Charge transfer with three strictly correlated electrons on 8 sites of a square lattice

A finite lattice model has three electrons, at most one per site. The sites are A (0,0), B (0,1), C (2,0), D (3,0), E (2,1), F (3,1), G (4,1), H (3,2):

  A   C D
  B   E F G
        H

The Coulomb pair energy 60/r is rounded to w = 60, 42, 30, 27, 20, 19, 17, 15, 15 at squared distances r² = 1, 2, 4, 5, 9, 10, 13, 16, 17. For 0 ≤ x ≤ 0.7 the mean occupations are ρ = A x, B x, C 0.7 − x, D 0.4, E 0.8 − x, F 0.5, G 0.3, H 0.3. A plan is a mixture of configurations (lists of occupied sites) with these means, and V(x) is the least mean repulsion of any plan.

The pair energies are
   B  C  D  E  F  G  H
A 60 30 20 27 19 15 17
B    27 19 30 20 15 19
C       60 60 42 27 27
D          42 60 42 30
E             60 30 42
F                60 60
G                   42

Lower bounds. For a potential u on the sites, let c be the least of repulsion minus summed u over the 56 configurations. Averaging over a plan gives V(x) ≥ c + Σ u_i ρ_i(x), a line of slope u_A + u_B − u_C − u_E. Each u below is optimal at the stated x, and a configuration that attains c is in brackets.
1. At x = 0, u = (2, 0, 76, 73, 73, 85, 40, 40) has c = 91 − 163 = −72 (ACF) and Σuρ = 207.3 − 147x, so V ≥ 135.3 − 147x.
2. At x = 0.7, u = (12, 13, 2, 12, 9, 31, 8, 0) has c = 99 − 56 = 43 (ABF) and Σuρ = 31.3 + 14x, so V ≥ 74.3 + 14x.
3. Lines 1 and 2 cross at x ≈ 0.38, where u = (0, 0, 32, 42, 47, 69, 37, 37) has c = 99 − 111 = −12 (ADF) and Σuρ = 133.5 − 79x, so V ≥ 121.5 − 79x.
4. Lines 1 and 3 cross at x ≈ 0.20, where u = (2, 0, 47, 44, 62, 74, 40, 40) has c = 91 − 123 = −32 (ACF) and Σuρ = 161.1 − 107x, so V ≥ 129.1 − 107x.
5. Lines 2 and 3 cross at x ≈ 0.51, where u = (10, 11, 0, 10, 17, 39, 6, 8) has c = 99 − 60 = 39 (ABF) and Σuρ = 41.3 + 4x, so V ≥ 80.3 + 4x.
6. Lines 1 and 4 cross at x ≈ 0.16, where u = (2, 0, 58, 55, 73, 85, 40, 40) has c = 91 − 145 = −54 (ACF) and Σuρ = 187.5 − 129x, so V ≥ 133.5 − 129x.
7. Lines 3 and 4 cross at x ≈ 0.27, where u = (2, 0, 37, 44, 52, 74, 40, 40) has c = 91 − 113 = −22 (ACF) and Σuρ = 146.1 − 87x, so V ≥ 124.1 − 87x.
8. Lines 3 and 5 cross at x ≈ 0.50, where u = (0, 1, 30, 40, 47, 69, 36, 38) has c = 67 − 78 = −11 (ADH) and Σuρ = 131.3 − 76x, so V ≥ 120.3 − 76x.
9. Lines 3 and 7 cross at x ≈ 0.33, where u = (2, 0, 36, 44, 49, 71, 39, 39) has c = 91 − 109 = −18 (ACF) and Σuρ = 140.9 − 83x, so V ≥ 122.9 − 83x.

Upper bounds. At both ends, and wherever the highest line changes, a plan attains it:
x = 0: 0.4 CEF + 0.2 DEG + 0.1 CDH + 0.1 CEG + 0.1 CFH + 0.1 DEH costs 0.4·162 + 0.2·114 + 0.1·117 + 0.1·117 + 0.1·129 + 0.1·114 = 135.3.
Lines 1 and 6, x = 1.8/18 = 0.1: 0.2 CEF + 0.2 DEG + 0.2 DEH + 0.1 ACF + 0.1 BCF + 0.1 CEG + 0.1 CFH costs 0.2·162 + 0.2·114 + 0.2·114 + 0.1·91 + 0.1·89 + 0.1·117 + 0.1·129 = 120.6.
Lines 6 and 4, x = 4.4/22 = 0.2: 0.2 BCF + 0.2 DEG + 0.2 DEH + 0.1 ACF + 0.1 AEF + 0.1 CEG + 0.1 CFH costs 0.2·89 + 0.2·114 + 0.2·114 + 0.1·91 + 0.1·106 + 0.1·117 + 0.1·129 = 107.7.
Lines 4 and 7, x = 5/20 = 0.25: 0.25 BCF + 0.2 DEG + 0.2 DEH + 0.1 ACF + 0.1 AEG + 0.1 CFH + 0.05 AEF costs 0.25·89 + 0.2·114 + 0.2·114 + 0.1·91 + 0.1·72 + 0.1·129 + 0.05·106 = 102.35.
Lines 7 and 9, x = 1.2/4 = 0.3: 0.3 BCF + 0.3 DEH + 0.1 ACF + 0.1 AEG + 0.1 AFG + 0.1 DEG costs 0.3·89 + 0.3·114 + 0.1·91 + 0.1·72 + 0.1·94 + 0.1·114 = 98.
Lines 9 and 3, x = 1.4/4 = 0.35: 0.35 BCF + 0.25 DEH + 0.15 AEG + 0.1 AFG + 0.05 ADF + 0.05 ADH + 0.05 DEG costs 0.35·89 + 0.25·114 + 0.15·72 + 0.1·94 + 0.05·99 + 0.05·67 + 0.05·114 = 93.85.
Lines 3 and 8, x = 1.2/3 = 0.4: 0.3 BCF + 0.2 AEG + 0.2 DEH + 0.1 ADH + 0.1 AFG + 0.1 BDF costs 0.3·89 + 0.2·72 + 0.2·114 + 0.1·67 + 0.1·94 + 0.1·99 = 89.9.
Lines 8 and 5, x = 40/80 = 0.5: 0.3 AEG + 0.2 BCF + 0.2 BDF + 0.1 ADH + 0.1 AFH + 0.1 BDH costs 0.3·72 + 0.2·89 + 0.2·99 + 0.1·67 + 0.1·96 + 0.1·68 = 82.3.
Lines 5 and 2, x = 6/10 = 0.6: 0.2 ABF + 0.2 AEG + 0.2 BDH + 0.1 ADH + 0.1 AFG + 0.1 BCF + 0.1 BDF costs 0.2·99 + 0.2·72 + 0.2·68 + 0.1·67 + 0.1·94 + 0.1·89 + 0.1·99 = 82.7.
x = 0.7: 0.4 ABF + 0.2 BDH + 0.1 ADH + 0.1 AEG + 0.1 AFG + 0.1 BDG costs 0.4·99 + 0.2·68 + 0.1·67 + 0.1·72 + 0.1·94 + 0.1·76 = 84.1.
Mixing neighbouring plans attains it in between, so V is exact throughout. Its greatest sag below its end-to-end chord is 16.43, and relative to that the largest gap was 73% with 2 lines, 12% with 3, 6.0% with 4 or 5, 2.6% with 6, 1.8% with 7 and 0.61% with 8.

At a kink two potentials are optimal, so their difference stops a combination of counts n from fluctuating:
x | slope | in every optimal plan
0.1 | −147 → −129 | n(CD) = 1
0.2 | −129 → −107 | n(ABGH) = 1
0.25 | −107 → −87 | n(CE) = 1
0.3 | −87 → −83 | n(ABD) − 2n(EF) = −1
0.35 | −83 → −79 | n(B) − n(C) = 0
0.4 | −79 → −76 | n(BH) − n(G) − 2n(CD) = −1, and also n(BGH) = 1
0.5 | −76 → 4 | n(AB) = 1
0.6 | 4 → 14 | n(EFH) = 1
For any bias b between −76 and 4, V(x) − bx is least at x = 0.5.